Beyond T2 with three-electron density matrices: alane (AlH₃) with Al–H1 at 1.9 Å, (6e, 7o)

The model geometry is planar D3h, with these bond lengths in Å: each Al–H 1.59. From there Al–H1 is set to 1.9 Å, the pieces moving rigidly. H is the Coulomb Hamiltonian of 6 electrons in the 7 natural orbitals of a ¹A₁ CASSCF/cc-pVDZ solution, with 5 inner orbitals (3 a₁, 1 b₁, 1 b₂) kept full. This finite model is defined by its integrals in double precision, and its lower bounds say nothing about the continuum.

Orbitals (C2v labels; main atomic weights):
1 (a₁): σ(Al–H2, Al–H3); Al 3s 47%, H2/H3 1s 47%
2 (b₂): σ(Al–H2, Al–H3); H2/H3 1s 62%, Al 3p 37%
3 (a₁): σ(Al–H1); H1 1s 54%, Al 3p 34%
4 (a₁): σ*(Al–H1); Al 3s 39%, H1 1s 33%
5 (a₁): σ*(Al–H); Al 3p 46%, H2/H3 1s 29%
6 (b₂): σ*(Al–H2, Al–H3); Al 3p 55%, H2/H3 1s 36%
7 (b₁): Al 3pπ

The determinant Φ with occupations |2220000⟩ lies at −243.6132 hartree. E is H's lowest singlet eigenvalue, in millihartree (mEh) from there, and −E will be called the correlation energy. How much of the gap that the two-electron conditions leave do the four three-electron conditions close, and which of them matter?

Energy bounds are rounded outwards (lower ones down, upper ones up). The gaps and percentages that follow come from the printed numbers.

⟨H⟩ is linear in the one- and two-electron density matrices (the moments), so its minimum under conditions that every state obeys is a lower bound, here certified in interval arithmetic. The minimizing moments are called the optimum. With annihilators a, occupations n = a†a and their total N, ⟨B†B⟩ ≥ 0 for any linear combination B of monomials aa (D), a†a† (Q) or a†a (G). For aaa (T1) or a†aa (T2), the three-electron terms cancel in ⟨B†B + BB†⟩ ≥ 0. The moments are spin-invariant, and obey the sum rules ⟨X(N − 6)⟩ = ⟨XS_z⟩ = 0 for X = 1 or a†a.

Full CI (152 ¹A₁ functions) gives a state Ψ with the leading weights |2220000⟩ 0.955, |2202000⟩ 0.015, |1121010⟩ 0.0042, |1120110⟩ 0.0037, |2201100⟩ 0.0036, |2021100⟩ 0.0029. Ψ proves E ≤ −50.3744 and is numerically exact, so a lower bound's gap to that is its own slack. With two-electron moments alone:
conditions | E ≥ | gap | gap over −E | seconds
DQG | −54.04 | 3.6656 | 7.3% | 0.1
DQG+T1 | −51.221 | 0.8466 | 1.7% | 0.2
DQG+T1+T2 | −50.4086 | 0.0342 | 0.068% | 1.2

T1 and T2 each ask only that a sum of two squares be positive. With three-electron moments as further unknowns, each square can be held positive alone: ⟨B†B⟩ ≥ 0 for B of type aaa (D3) and a†a†a† (Q3), which add up to T1, and a†aa (E3) and a†a†a (F3), which add up to T2. The sum rules, now also with X = a†a†aa, tie the 20 electron triples to the 15 pairs. The unknowns grow from 245 to 2,255, and the new conditions are matrices of these sizes, by spatial symmetry.
operators | a₁ | a₂ | b₁ | b₂
D3, Q3, spin 1/2 | 40 | 16 | 20 | 36
D3, Q3, spin 3/2 | 8 | 8 | 7 | 12
E3, F3, spin 1/2 | 124 | 48 | 61 | 110
E3, F3, spin 3/2 | 48 | 24 | 27 | 48

Each line below adds some of them to DQG+T1+T2. An eigenvalue is the least value of a condition's mean square over B with coefficients of norm 1, and the last column has those below −10⁻⁵ of the conditions left out, at the optimum found. That optimum is uncertified. Its three-electron moments do not enter ⟨H⟩ and need not be unique, so one violated inequality can sometimes be mended at no cost, even where the whole condition cannot.
added | E ≥ | gap over −E | share of the DQG+T1+T2 gap closed | seconds | eigenvalues
D3 and Q3 | −50.4080 | 0.067% | 1.8% | 20 | E3 −0.0011, F3 −0.0011
E3 | −50.3852 | 0.021% | 68% | 24 | Q3 −0.00008, F3 −0.00014
F3 | −50.3924 | 0.036% | 47% | 23 | D3 −0.00027, E3 −0.00040
E3 and F3 | −50.3766 | 0.0044% | 94% | 28 | –
all four | −50.3762 | 0.0036% | 95% | 30 | –

With D3 and Q3, the optimum violates E3, for example on orbitals 1, 2 [σ(Al–H2, Al–H3)], 3 [σ(Al–H1)], 4 [σ*(Al–H1)], 5 [σ*(Al–H)] and 6 [σ*(Al–H2, Al–H3)]. Take B₁ = a†₄↑a₃↑a₂↑, B₂ = a†₃↓a₄↓a₂↑ and B₃ = a†₁↑a₆↑a₅↑.
rounded mean of | Ψ | optimum
B₁†B₁ = n₂↑n₃↑(1−n₄↑) = n₂↑n₃↑ − n₂↑n₃↑n₄↑ | 0.96242 | 0.96240
B₂†B₂ = n₂↑(1−n₃↓)n₄↓ | 0.01704 | 0.01707
B₃†B₃ = (1−n₁↑)n₅↑n₆↑ | 0.00006 | 0.00007
B₁†B₂ = n₂↑a†₃↑a†₃↓a₄↓a₄↑ | −0.11884 | −0.11898
B₁†B₃ = a†₂↑a†₃↑a₄↑a†₁↑a₆↑a₅↑ = −a†₁↑a†₂↑a†₃↑a₆↑a₅↑a₄↑ | 0.00012 | 0.00373
B₂†B₃ = a†₂↑a†₄↓a₃↓a†₁↑a₆↑a₅↑ = −a†₁↑a†₂↑a†₄↓a₆↑a₅↑a₃↓ | −0.00001 | 0.00016
For B = B₁ + 6B₂ − 25B₃, the last column gives ⟨B†B⟩ = 0.96240 + 36×0.01707 + 625×0.00007 − 12×0.11898 − 50×0.00373 − 300×0.00016 = −0.04159, against 0.18428 in Ψ. T2 lets this pass, because the optimum's ⟨BB†⟩ is about 611, which makes up for it. Imposing this 3×3 block alone gains next to nothing.

With F3, the optimum violates E3, for example on orbitals 5 [σ*(Al–H)], 6 [σ*(Al–H2, Al–H3)] and 7 [Al 3pπ]. Take B₁ = a†₇↓a₆↑a₅↑ and B₂ = a†₆↓a₇↑a₅↑.
rounded mean of | Ψ | optimum
B₁†B₁ = n₅↑n₆↑(1−n₇↓) = n₅↑n₆↑ − n₅↑n₆↑n₇↓ | 0.000093 | 0.000086
B₂†B₂ = n₅↑(1−n₆↓)n₇↑ | 0.000027 | 0.000013
B₁†B₂ = −n₅↑a†₆↑a†₆↓a₇↓a₇↑ | −0.000030 | −0.000074
In the last column the cross term's size exceeds the Cauchy–Schwarz limit √(0.000086×0.000013) = 0.000033. For B = B₁ + B₂, ⟨B†B⟩ = 0.000086 + 0.000013 − 2×0.000074 = −0.000049, against 0.000060 in Ψ. T2 lets this pass, because the optimum's ⟨BB†⟩ is about 0.0036, which makes up for it. Imposing this 2×2 block alone gains next to nothing.

The optima can be compared with Ψ. In this selection, n with no arrow counts both spins, and S is an orbital's spin.
rounded mean of | Ψ | all four | DQG+T1+T2 | DQG
n₁ | 1.979 | 1.979 | 1.979 | 1.977
n₂ | 1.973 | 1.973 | 1.973 | 1.970
n₃ | 1.957 | 1.957 | 1.957 | 1.955
n₄ | 0.048 | 0.048 | 0.049 | 0.049
n₅ | 0.021 | 0.021 | 0.021 | 0.023
n₆ | 0.016 | 0.016 | 0.016 | 0.018
n₇ | 0.005 | 0.005 | 0.005 | 0.008
a†₄↑a†₄↓a₃↓a₃↑ | −0.120 | −0.120 | −0.120 | −0.126
a†₆↑a†₆↓a₂↓a₂↑ | −0.047 | −0.047 | −0.047 | −0.052
a†₇↑a†₇↓a₁↓a₁↑ | −0.043 | −0.043 | −0.043 | −0.058
S₄·S₅ | −0.007 | −0.007 | −0.007 | −0.006
S₁·S₂ | −0.006 | −0.006 | −0.006 | −0.002

So −50.3762 ≤ E ≤ −50.3744. The three-electron conditions divide the gap by about 0.0342/0.0018 = 19, for 25 times the run time.